An off-centre donor in a flat parabolic dot and a perpendicular magnetic field

The confinement has ω_x = 2 and ω_y = 2, and B = 2 lies along z. In effective atomic units and without spin, H = ½(p + A)² + 2(x − 2)² + 2y² − 1/r, with A = (−y, x). Enclose E, the lowest level, in the 2D continuum.

Bounds, including intermediate ones, are rounded outwards (lower ones down, upper ones up). Gaps and percentages come from the printed numbers.

Expanded, H = H₀ − 1/r with H₀ = ½p² + 2.5r² − 8x + L_z + 8. Its normal modes have Ω⁴ − 12Ω² + 16 = 0, or Ω = 1.236 and 3.236. So its spectrum starts at E₀ ≈ 2.236.

By the diamagnetic inequality, 0.425(p + A)² − 1/r ≥ −2/0.85. The rest of H is at least 0.7889, so E ≥ −1.5641. Giving 0.21p² to the attraction puts its level n = 1/2 at −2/0.42. Then H₀ − 0.21p² has Ω⁴ − 7.8Ω² + 3.61 = 0, or Ω = 0.7029 and 2.703; and a classical minimum of −168/95, so it's at least −0.0655. Together, E ≥ −4.8275. From above, the trial function e^(−λr) with n, m = 1/2, 0 has ⟨H⟩ = 0.5λ² − 2λ + 8 + 3.75/λ², and λ = 2.5 gives E ≤ 6.725.

To prove E ≥ ε, show that H − ε has no negative eigenvalue. For a share t of the kinetic energy, write H − ε = [t(p² + λ²)/2 − 1/r] + W. The bracket is diagonal in the Sturmians, which are Coulomb functions with the common exponent λ and ⟨1/r⟩ = 1. Its entries are tλn − 1, with n = radial nodes + |m| + ½, so only the first few are negative. If W ≥ 0, then W ≥ WP(PWP)⁻¹PW for any projector P (Aronszajn), and with P on a few Sturmians that leaves a finite matrix. For one function φ, with w = ⟨s, Wφ⟩ on each Sturmian s, the determinant changes sign, so that one negative eigenvalue is lifted, if ⟨φ, Wφ⟩ + Σw²/(tλn − 1) < 0. Sturmians left out of a table have w = 0.

Take t = 0.18, λ = 4 and ε = 0.1. Then H₀ − 0.09p² has Ω⁴ − 10.2Ω² + 9.61 = 0, or Ω = 1.02485 and 3.02485; and a classical minimum of −72/155, so it's at least 1.5603. That is at least ε + tλ²/2 = 1.54, so W ≥ 0. For the single Sturmian φ with n, m = 1/2, 0, which L_z annihilates,
  Wφ = [1.64/r − 0.1 + 2.5r² − 8x]φ.
The table has each operator's element between s and φ at λ = 1. By scaling, w is their sum with the weights −0.1/4 = −0.025, 2.5/4³ ≈ 0.039063 and −8/4² = −0.5, plus 1.64 for s = φ.
s (n, m) | overlap | r² | x | w | tλn − 1 | w²/(tλn − 1)
1/2, 0 | 1/2 | 3/4 | 0 | 1.657 | −0.64 | −4.290
3/2, 0 | −1/2 | −9/4 | 0 | −0.07539 | 0.08 | 0.07105
3/2, 1 | 0 | 0 | 3√2/8 | −0.2652 | 0.08 | 0.8791
3/2, −1 | 0 | 0 | 3√2/8 | −0.2652 | 0.08 | 0.8791
5/2, 0 | 0 | 9/4 | 0 | 0.08789 | 0.8 | 0.0097
5/2, 1 | 0 | 0 | −√6/8 | 0.1531 | 0.8 | 0.02930
5/2, −1 | 0 | 0 | −√6/8 | 0.1531 | 0.8 | 0.02930
7/2, 0 | 0 | −3/4 | 0 | −0.02930 | 1.52 | 5.6e-4
The last column and ⟨φ, Wφ⟩ = 1.657 add up to −0.73 < 0. That lifts the bracket's only negative entry, so E ≥ 0.1.

Now P takes all Sturmians with n ≤ N. The upper bound is Rayleigh–Ritz's in the same shells, with its own λ, and both are checked in interval arithmetic.
N | functions | λ | t | lower | upper | gap/binding | seconds, given λ
1/2 | 1 | 4 | 0.18 | 0.1 | 6.8 | 13 | 0.01
3/2 | 4 | 3.5 | 0.13 | 0.97 | 4.9 | 7.4 | 0.01
5/2 | 9 | 3.5 | 0.091 | 1.35 | 3.8 | 4.6 | 0.01
9/2 | 25 | 4 | 0.057 | 1.59 | 2.64 | 2.0 | 0.02
13/2 | 49 | 5 | 0.0362 | 1.662 | 2.11 | 0.85 | 0.03
19/2 | 100 | 5 | 0.0341 | 1.7000 | 1.783 | 0.16 | 0.06
27/2 | 196 | 6 | 0.025 | 1.70632 | 1.7103 | 0.0075 | 0.1
39/2 | 400 | 6 | 0.02497 | 1.7069652 | 1.7069759 | 2.0e-5 | 1
51/2 | 676 | 8 | 0.015 | 1.70696923 | 1.70696956 | 6.2e-7 | 1
With E₀ ≈ 2.236067977, the binding energy obeys 0.52909841 ≤ E₀ − E ≤ 0.52909875, and relative gaps use its lower end. The earlier lower bounds fall short of the best upper one by 618% (diamagnetic inequality), 1240% (shared kinetic energy) and 304% (one-function projection).

Perturbation theory from −2 adds 8.9375 at first order, and −0.9705 (|m| = 0) and −5.25 (|m| = 1) at second order. Its total, 0.717, is below the best lower bound by 187% of the binding energy.

Keeping only the lowest angular momenta, at N = 27/2 and the same λ, with t searched afresh:
max abs(m) | its weight in ψ at N = 51/2 (uncertified) | lower | upper
0 | 0.0471 | −0.4 | 6.7
1 | 0.1131 | 0.78 | 4.8
2 | 0.1530 | 1.21 | 3.6
3 | 0.1774 | 1.42 | 2.9
4 | 0.1694 | 1.57 | 2.49

The best Ritz function's moments (uncertified), with the first trial's in brackets, are ⟨1/r⟩ ≈ 0.545 (5.00), ⟨x²⟩ ≈ 3.93 (0.120), ⟨y²⟩ ≈ 0.218 (0.120), ⟨x⟩ ≈ 1.92 (0) and ⟨L_z⟩ ≈ −3.69 (0).

Varying a factor on the confining frequencies:
factor | E₀ | binding at least | at most
0.3 | 1.166 | 2.25596 | 2.25597
0.7 | 1.720 | 0.58197 | 0.58198
1 | 2.236 | 0.52909 | 0.52910
1.4 | 2.973 | 0.51692 | 0.51710

The lowest level of H + gx is concave in g, and its slope is the mean ⟨x⟩. So the chords between lower bounds at ±g and E ≤ 1.70696956 enclose that mean.
g | lower at g | lower at −g | mean ≥ | ≤
2 | 4.89463387 | −2.67592900 | 1.59 | 2.20
0.2 | 2.08546357 | 1.31722843 | 1.892 | 1.949
0.02 | 1.74532826 | 1.66849776 | 1.9179 | 1.9236